An electron in a layer with a Coulomb-like wall potential, an electric field, a magnetic field and a Robin wall: Temple and Lehmann bounds

In effective atomic units, H = −½ d²/dz² − 0.5/z + 0.1z + 0.005(z − 3)² acts in the 1D continuum region 0 < z < 6, with ψ = 0 at z = 0 and ∂ψ/∂z = −½ψ at z = 6. The electric force is 0.1, towards the left wall. A magnetic field B = 0.1 lies in the plane of the walls, and the momentum along them centres its parabola at z = 3. Enclose E, the second level.

Bounds, including intermediate ones, are rounded outwards (lower ones down, upper ones up). Gaps and percentages come from the printed numbers.

If E < ρ ≤ E₃, the third level, then (H − E)(H − ρ) ≥ 0. That gives Temple's E ≥ ⟨H⟩ − variance/(ρ − ⟨H⟩) whenever ⟨H⟩ < ρ. A polynomial with two nodes whose local energy Hψ/ψ is proved to exceed 1.015 shows that E₃ does too. Rounding down, take ρ = 1.01.

Put z = 6x and write ψ = f(x). On 0 < x < 1,
  Hf = [−25x f″ − (150 − 81x − 756x² − 324x³)f]/(1800x).
The measure is dx, and f needs f(0) = 0 and f′(1) = −3f(1). The first three basis functions are
  f₁ = 5x − 4x²,  Hf₁ = −11/36 + (67/120)x + (48/25)x² − (39/50)x³ − (18/25)x⁴
  f₂ = 6x² − 5x³,  Hf₂ = −1/6 − (1/12)x + (103/150)x² + (459/200)x³ − (51/50)x⁴ − (9/10)x⁵
  f₃ = 7x³ − 6x⁴,  Hf₃ = −(7/12)x + (5/12)x² + (163/200)x³ + (267/100)x⁴ − (63/50)x⁵ − (27/25)x⁶
i, j | ⟨fᵢ, fⱼ⟩ | ⟨fᵢ, Hfⱼ⟩ | ⟨Hfᵢ, Hfⱼ⟩
1, 1 | 23/15 | 81491/189000 | 22515887/113400000
1, 2 | 31/30 | 91/250 | 42360389/226800000
2, 2 | 27/35 | 41459/126000 | 4810739/25987500
1, 3 | 16/21 | 307/1008 | ≈0.166835257
2, 3 | 17/28 | 2911/10080 | 32282953/184800000
3, 3 | 1/2 | 36691/138600 | ≈0.175069851

The 2×2 secular equation 4384800ε² − 3234024ε + 357241 = 0 has roots 0.13528 and 0.60228 (rounded up), so E ≤ 0.60228. Lehmann's vector, which maximizes the Temple bound, is near
  f = f₁ − 2f₂ = 5x − 16x² + 10x³,
  Hf = 1/36 + (29/40)x + (41/75)x² − (537/100)x³ + (33/25)x⁴ + (9/5)x⁵,
with ⟨H⟩ = 55061/91800 ≈ 0.5998 and variance 0.03539. Subtracting 0.03539/0.4102 ≈ 0.0863 gives E ≥ 0.5135.
The 3×3 secular equation ε³ − 1.72398ε² + 0.753623ε − 0.0630966 ≈ 0 has roots 0.10934, 0.53404 and 1.0807 (rounded up), so E ≤ 0.53404. Lehmann's vector is near
  f = 5f₁ − 13f₂ + 5f₃ = 25x − 98x² + 100x³ − 30x⁴,
  Hf = 23/36 + (23/24)x + (827/300)x² − (1483/50)x³ + (2301/100)x⁴ + (27/5)x⁵ − (27/5)x⁶,
with ⟨H⟩ ≈ 0.5582 and variance 0.01575. Subtracting 0.01575/0.4518 ≈ 0.0349 gives E ≥ 0.5233.

More polynomials close the gap, which is given relative to Δ = E₃ − E ≈ 0.484:
functions | Ritz upper | Temple with Ritz's vector | Lehmann lower | gap/Δ | seconds
2 | 0.603 | 0.508 | 0.513 | 0.19 | 0.003
3 | 0.535 | 0.507 | 0.523 | 0.025 | 0.004
4 | 0.5341 | 0.5060 | 0.5310 | 0.0064 | 0.004
5 | 0.53185 | 0.53006 | 0.53157 | 5.8e-4 | 0.007
7 | 0.531711 | 0.531661 | 0.531692 | 3.9e-5 | 0.01
9 | 0.531709125 | 0.531708994 | 0.531709077 | 9.9e-8 | 0.01

At ρ = 1.01, raising the lower bound from 0.523 to 0.531709077 closes 73% of the 3-function gap.

Local-energy bounds on the same level with ∂ψ/∂z = −σψ at z = 6:
σ | lower | upper
0 | 0.48180 | 0.48181
0.2 | 0.50725 | 0.50726
2 | 0.57436 | 0.57437
∞ (ψ = 0) | 0.60637 | 0.60638